Zero-range trimers of two identical ¹⁶¹Dy fermions and one ⁶Li atom

Two identical ¹⁶¹Dy fermions and one ⁶Li atom are at rest in the continuum, with orbital angular momentum L = 1. Units are such that ħ²/2m = 6/161 and 1. The ¹⁶¹Dy–⁶Li pairs alone have zero-range s-wave forces, which act only while the third particle's wave number q is below Λ = 1. The scattering length is a = −20, −200, −1000, ∞, 1000, 100 or 20. Enclose the trimers' energies E = −B.

Bounds and ranges are rounded outwards (lower ends down, upper ends up), with λ rounded up. Percentage excesses and successive ratios come from the printed bounds.

Counting levels. Below the dimer threshold, the number of levels under −B equals the number of eigenvalues above 1 of the Skorniakov–Ter-Martirosian kernel K(q, q′) on 0 < q < Λ (Birman–Schwinger). With k = ħ²/2m, a pair ij and its spectator l have kinetic energy κp² + νq², where κ = kᵢ + kⱼ and ν = kₗ + kᵢkⱼ/κ, and d(q) is the pair's inverse scattering amplitude. Passing a particle k from a pair κ to a pair κ′ contributes w/(π sin φ) times the Legendre function Q₁(z) = z artanh(1/z) − 1, where sin φ = k/√(κκ′) and w counts the exchanges; the signs from Fermi statistics and from odd L cancel:
¹⁶¹Dy–⁶Li has κ = 167/161 and ν ≈ 0.07320, so d(q) = √(0.07057q² + (161/167)B) − 1/a;
w = 1 and sin φ ≈ 0.9641 give K ≈ 0.3302 Q₁[((167/161)q² + (167/161)q′² + B)/(2qq′)]/√(d(q) d(q′)).
These decimals are rounded, and everything is calculated from the unrounded κ, ν and sin φ.

Scale invariance. At B = 1/a = 0 and without the cut-off, K multiplies q^(is − 1/2) by 2[s cosh(φs) − cot φ sinh(φs)]/[(1 + s²) sin 2φ sinh(πs/2)]. At s = 0 and φ ≈ 1.30193 this becomes 4(1 − φ cot φ)/(π sin 2φ), which is at most λ = 1.595. It falls to 1 at s₀ ∈ [1.54215, 1.54216], so when every a is infinite there is an Efimov tower, with energy ratios tending to exp(2π/s₀) ≈ 58.81. Since Q₁ is positive and falls as B grows, Schur's test rules out levels below −B if d(q) ≥ λq√(ν/κ) for all q < Λ. Take a = 20, where the threshold is at B ≈ 0.002593. The worst q is Λ, so B ≤ κ(λΛ√(ν/κ) + 1/a)² − νΛ² ≤ 0.160.

Sharper tests. A trace of K² or K⁴ below 1 also excludes levels. For two-sided bounds, K is interpolated at n Gauss points on each of about 12 panels (more at shallower depths). Analyticity bounds the error in the Hilbert–Schmidt norm by a δ ∝ 3⁻ⁿ, and no eigenvalue moves by more. For the lowest level:
test | B ≥ | B ≤ | its excess over the best lower bound | time
Schur's test | – | 0.160 | 1115% | <0.01 s
tr K² < 1 | – | 0.0160 | 21% | 0.07 s
tr K⁴ < 1 | – | 0.013395 | 1.7% | 0.09 s
n = 7, δ ≈ 0.38 | – | 0.0487 | 270% | 0.1 s
n = 10, δ ≈ 0.014 | 0.0126 | 0.0138 | 4.8% | 0.1 s
n = 14, δ ≈ 0.00017 | 0.01316 | 0.01319 | 0.12% | 0.2 s
n = 19, δ ≈ 7.1×10⁻⁷ | 0.01317369 | 0.01317378 | 0.00068% | 0.2 s
At that level K's largest eigenvalues in size are about 1.000, 0.408, 0.178, 0.084 and 0.041; all but the 1 are slack in the traces. As the depth below threshold shrinks, the three highest eigenvalues rise (uncertified; the trace runs over all, unrounded):
depth | first | second | third | tr K²
1 | 0.0198 | 0.00080 | 4.1×10⁻⁵ | 0.0003940
0.1 | 0.2932 | 0.0601 | 0.0150 | 0.08981
0.01 | 1.020 | 0.4207 | 0.1856 | 1.261
0.001 | 1.820 | 1.018 | 0.5543 | 4.798
0.0001 | 2.599 | 1.489 | 0.8769 | 10.14
1×10⁻⁶ | 3.073 | 1.718 | 1.042 | 14.08

The spectrum, with n = 19 (14 for the last column) and up to five levels. Depths are measured from the threshold.
a | threshold B | depths of the levels | any other is shallower than
−20 | 0 | none found | 7×10⁻¹³
−200 | 0 | [0.002503, 0.002504] | 7×10⁻¹³
−1000 | 0 | [0.003097, 0.003098]; [3.335×10⁻⁵, 3.336×10⁻⁵] | 7×10⁻¹³
∞ | 0 | [0.0032512, 0.0032514]; [5.3876×10⁻⁵, 5.3881×10⁻⁵]; [9.1567×10⁻⁷, 9.1587×10⁻⁷]; [1.5569×10⁻⁸, 1.5575×10⁻⁸]; [2.6472×10⁻¹⁰, 2.6485×10⁻¹⁰] | –
1000 | 1.037×10⁻⁶ | [0.003405, 0.003406]; [7.605×10⁻⁵, 7.606×10⁻⁵]; [4.029×10⁻⁶, 4.030×10⁻⁶]; [4.290×10⁻⁷, 4.291×10⁻⁷]; [6.046×10⁻⁹, 6.053×10⁻⁹] | –
100 | 0.0001037 | [0.004789, 0.004790]; [0.0002855, 0.0002856]; [3.032×10⁻⁵, 3.034×10⁻⁵] | 1×10⁻⁸
20 | 0.002593 | [0.01058, 0.01059]; [0.001070, 0.001071]; [1.437×10⁻⁵, 1.439×10⁻⁵] | 3×10⁻⁷
At a = ∞ successive ratios lie in [60.34, 60.35], [58.82, 58.85], [58.79, 58.83] and [58.78, 58.84], against the limit of about 58.81. At a = −200 and −1000 the trimer is Borromean, as no pair binds.